Casimir bounds for Fe₈ as a sulfide-bridged doubly bridged double cubane

All 8 sites are Fe²⁺ (s = 2). H = Σ J Sᵢ·Sⱼ over 14 bonds (model values, cm⁻¹):
J = 150 on 1–2, 3–4, 3–6, 4–5, 5–6, 7–8
J = 50 on 1–3, 1–4, 2–3, 2–4, 5–7, 5–8, 6–7, 6–8
Bound E₀, the lowest of its 390,625 energies, by splitting H into solvable pieces.

Bounds are rounded outwards (lower ones down, upper ones up). Gaps come from the printed bounds.

If H is a sum of pieces, E₀ is at least the sum of their lowest eigenvalues. S(A) sums the spins on the sites A, so S(A)² = Σ s(s+1) + 2Σ Sᵢ·Sⱼ. Two such spins of sizes a and b, coupled to c (written a ⊗ b → c), have S(A)·S(B) = [c(c+1) − a(a+1) − b(b+1)]/2. Images are under the 16 symmetries generated by (7 8), (3 4)(5 6), (1 2) and (1 7)(2 8)(3 5)(4 6).

Minimizing each bond, E₀ ≥ −6×150×2×(2 + 1) − 8×50×2×(2 + 1) = −7800. That would need S₃·S(1,2,4,6) = −4×6 = −24, below its minimum −18.

A star is a site with some of its neighbours. A linear program shares the couplings among stars:
  50 S₁·S(2,3,4) ≥ −50×2×(6 + 1) = −700; likewise S₂·S(1,3,4), S₇·S(5,6,8) and S₈·S(5,6,7)
  75 S₃·S(4,6) ≥ −75×2×(4 + 1) = −750; likewise S₄·S(3,5), S₅·S(4,6) and S₆·S(3,5)
  50 S₁·S₂ ≥ −50×2×(2 + 1) = −300; likewise S₇·S₈
Pairs in several pieces get their full J: 3×50 = 150 on 1–2; 2×75 = 150 on 3–4, 3–6 (and pairs equivalent by symmetry). So E₀ ≥ −4×700 − 4×750 − 2×300 = −6400. No weights do better: ⟨Sᵢ·Sⱼ⟩ = −6 on 1–2, 3–4, 5–6, 7–8; −4 on 1–3, 1–4, 2–3, 2–4, 3–6, 4–5, 5–7, 5–8, 6–7, 6–8 obeys all such inequalities at this energy. But it makes S(1,2,3,4)² = 24 + 2×(−2×6 − 4×4) = −32, below its minimum 0.

Adding triangles and tetrahedra:
  25 S(1,2,3,4)² ≥ 0; likewise S(5,6,7,8)²
  50 S₃·S(4,6) ≥ −50×2×(4 + 1) = −500; likewise S₄·S(3,5), S₅·S(4,6) and S₆·S(3,5)
  100 S₁·S₂ ≥ −100×2×(2 + 1) = −600; likewise S₇·S₈
  50 S₃·S₆ ≥ −50×2×(2 + 1) = −300; likewise S₄·S₅
Pairs in several pieces get their full J: 100 + 50 = 150 on 1–2; 3×50 = 150 on 3–4, 3–6 (and pairs equivalent by symmetry). Subtract the squares' s(s+1) terms, 200×6 = 1200. So E₀ ≥ −4×500 − 2×600 − 2×300 − 1200 = −5000. Bicliques such as S(1,2)·S(3,4) gain nothing.

S(A)², S(B)² and S(A)·S(B) commute, so mixed pieces are solvable too, bonded or not:
  15 S(3,5)·S(1,2,4) − 30 S(3,5)² + 17.5 S(1,2,4)² is least at 4 ⊗ 2 → 2: 15×(−10) − 30×20 + 17.5×6 = −645 [4 images]
  60 S(3,4,5,6)² ≥ 0
  −15 S₃·S(7,8) + 20 S(7,8)² is least at 2 ⊗ 0 → 2: −15×0 + 20×0 = 0 [4 images]
Pairs in several pieces get their full J: 2×40 + 2×35 = 150 on 1–2; 35 + 15 = 50 on 1–3; 15 − 15 = 0 on 1–5; 120 + 2×15 = 150 on 3–4, 3–6; 120 − 2×60 = 0 on 3–5 (and pairs equivalent by symmetry). Subtract the squares' s(s+1) terms, 370×6 = 2220. So E₀ ≥ −4×645 − 2220 = −4800.

Any state's mean energy bounds E₀ from above. A collinear state with 2, 3, 5, 7 down frustrates 1–4, 2–3, 5–7, 6–8 and gives −6×600 − 4×200 + 4×200 = −3600. In a coupled state Sᵢ acts as gᵢS(A) (projection theorem), with g = 1 at first. Joining A to B adds the energy K times the product S(A)·S(B), where K = Σ J gᵢgⱼ over the bonds between them:
  Align S(3,5) to 4: g = 1/2.
  Align S(4,6) to 4: g = 1/2.
  S₇ with S₈, 2 ⊗ 2 → 0: product (0 − 6 − 6)/2 = −6, K = 150, energy −900.
  S₁ with S₂, 2 ⊗ 2 → 0: product (0 − 6 − 6)/2 = −6, K = 150, energy −900.
  S(3,5) with S(4,6), 4 ⊗ 4 → 0: product (0 − 20 − 20)/2 = −20, K = 4×150×(1/2)×(1/2) = 150, energy −3000.
So E₀ ≤ −2×900 − 3000 = −4800, with S = 0.

method | certified E₀ | relative gap to −4800.0
14 bonds | ≥ −7800.0 | 63%
+ 60 stars | ≥ −6400.0 | 33%
+ 10 triangles and tetrahedra | ≥ −5000.0 | 4.2%
+ 7 bicliques | ≥ −5000.0 | 4.2%
9 pieces as above | ≥ −4800.0 | 0
SDP, ⟨O†O⟩ ≥ 0 for O linear in the spins (7 moments, <0.1 s) | ≥ −5400.1 | 13%
SDP, O quadratic (67 moments, <0.1 s) | ≥ −4800.01 | <0.001%
collinear | ≤ −3600.0 | 25%
coupled | ≤ −4800.0 | 0

The bounds meet: E₀ = −4800 cm⁻¹ exactly, and the coupled state minimizes every piece of the last split at once.